Ground state of a quantum graph with two independent loops and seven Dirichlet ends

The wires are AB, AC, AD, BC, CD, CE, EF, FG, FH, GI, HJ, BO, DO, EO, GO, HO, JO, JO of length 1. On each, the Hamiltonian is −d²/dx². At an end marked O, ψ = 0. At the vertices A to J, ψ is continuous and its outgoing slopes add up to zero. Bound the lowest level λ₁.

Bounds are rounded outwards (lower ones down, upper ones up), and the tabulated energies are rounded up. Gaps come from the printed bounds.

The total length is 18, and cutting GI would isolate a part from O, so rearrangement onto an interval with one free end gives λ₁ ≥ π²/1296 ≥ 0.00761.

The torsion function w solves −w″ = 1. Its vertex values, named after the vertices, obey Σ(own − neighbour's)/ℓ = Σℓ/2, summed over a vertex's wires, of lengths ℓ:

6A − 2B − 2C − 2D = 3
−2A + 6B − 2C = 3
−A − B + 4C − D − E = 2
−2A − 2C + 6D = 3
−2C + 6E − 2F = 3
−2E + 6F − 2G − 2H = 3
−2F + 6G − 2I = 3
−2F + 6H − 2J = 3
−2G + 2I = 1
−2H + 6J = 3

So (A, B, C, D, E, F, G, H, I, J) = (1850, 1480, 1801, 1480, 1342, 1436, 1244, 933, 1507, 574)/526.

wire | ℓ | w, with x from the first end | maximum | ∫w | ∫w²
AB | 1 | 925/263 − 107x/526 − x²/2 | 3.517 at A | 3.249 | 10.60
AC | 1 | 925/263 + 107x/263 − x²/2 | 3.600 at x = 107/263 | 3.554 | 12.63
AD | 1 | 925/263 − 107x/526 − x²/2 | 3.517 at A | 3.249 | 10.60
BC | 1 | 740/263 + 292x/263 − x²/2 | 3.424 at C | 3.202 | 10.29
CD | 1 | 1801/526 − 29x/263 − x²/2 | 3.424 at C | 3.202 | 10.29
CE | 1 | 1801/526 − 98x/263 − x²/2 | 3.424 at C | 3.071 | 9.50
EF | 1 | 671/263 + 357x/526 − x²/2 | 2.782 at x = 357/526 | 2.724 | 7.42
FG | 1 | 718/263 + 71x/526 − x²/2 | 2.739 at x = 71/526 | 2.631 | 6.93
FH | 1 | 718/263 − 120x/263 − x²/2 | 2.730 at F | 2.335 | 5.53
GI | 1 | 622/263 + x − x²/2 | 2.865 at I | 2.698 | 7.30
HJ | 1 | 933/526 − 48x/263 − x²/2 | 1.774 at H | 1.516 | 2.34
BO | 1 | 740/263 − 1217x/526 − x²/2 | 2.814 at B | 1.490 | 2.88
DO | 1 | 740/263 − 1217x/526 − x²/2 | 2.814 at D | 1.490 | 2.88
EO | 1 | 671/263 − 1079x/526 − x²/2 | 2.551 at E | 1.359 | 2.39
GO | 1 | 622/263 − 981x/526 − x²/2 | 2.365 at G | 1.266 | 2.07
HO | 1 | 933/526 − 335x/263 − x²/2 | 1.774 at H | 0.970 | 1.20
JO | 1 | 287/263 − 311x/526 − x²/2 | 1.091 at J | 0.629 | 0.50
JO | 1 | 287/263 − 311x/526 − x²/2 | 1.091 at J | 0.629 | 0.50

For a positive function, the least value of −w″/w is a lower bound (Barta), so λ₁ ≥ 1/max w ≥ 0.2777. As a trial state, w gives λ₁ ≤ ∫w/∫w² ≈ 39.264/105.85, at most 0.3710.

Grounding one more vertex (ψ = 0 there) gives a lowest level of at most λ₂. The new torsion function peaks at 2.679 for A, 19/7 for B, 2.547 for C, 19/7 for D, 2.669 for E, 3.193 for F, 3.439 for G, 3.472 for H, 3.523 for I and 3.569 for J. With C grounded it has A = 15/14, B = 6/7, D = 6/7, E = 103/86, F = 90/43, G = 88/43, H = 66/43, I = 219/86, J = 87/86 and peaks at I, so Barta gives λ₂ ≥ 0.392.

With more digits, the energy of w is 39.2643/105.846 ≈ 0.37096, and its variance is 18/105.846 − 0.37096² ≈ 0.03245. Temple's bound is 0.37096 − 0.03245/(0.392 − 0.37096), which leaves nothing. Each further step solves −v″ = w and replaces w by v. The table gives its energy and variance, and Temple's bound both with λ₂ ≥ 0.392 and with λ₂ ≥ 0.58, which an exact count of levels proves.

step | upper | variance | lower, with 0.392 | with 0.58 | smaller gap/upper | time so far
1 | 0.3710 | 0.03245 | no bound | 0.2157 | 42% | <1 ms
2 | 0.35434 | 0.00159 | 0.3121 | 0.3472 | 2.0% | 3 ms
3 | 0.3509 | 0.00043 | 0.3404 | 0.3490 | 0.54% | 5 ms
4 | 0.349753 | 0.0001473 | 0.34626 | 0.34911 | 0.18% | 7 ms

With the bound on λ₂ at 1.66 times the last energy, this converges slowly. On a wire of length ℓ, a solution of energy k² is fixed by its end values, which allows an exact count. The number of levels below k² is Σ⌊kℓ/π⌋ plus the number of negative Gaussian pivots of the vertex matrix with diagonal Σ cot kℓ and off-diagonals −1/sin kℓ.

Here every kℓ is below π, so only the pivots count.

k | pivots, A to J | count
0.5908 | 4.47, 3.75, 3.56, 1.09, 1.45, 2.26, 3.05, 2.38, 0.134, 0.107 | 0
0.5909 | 4.47, 3.75, 3.56, 1.08, 1.45, 2.25, 3.04, 2.37, 0.130, −0.056 | 1

The count alone gives 0.34904 ≤ λ₁ ≤ 0.34917. The iteration's best lower bound is sharper, so in all 0.34911 ≤ λ₁ ≤ 0.34917.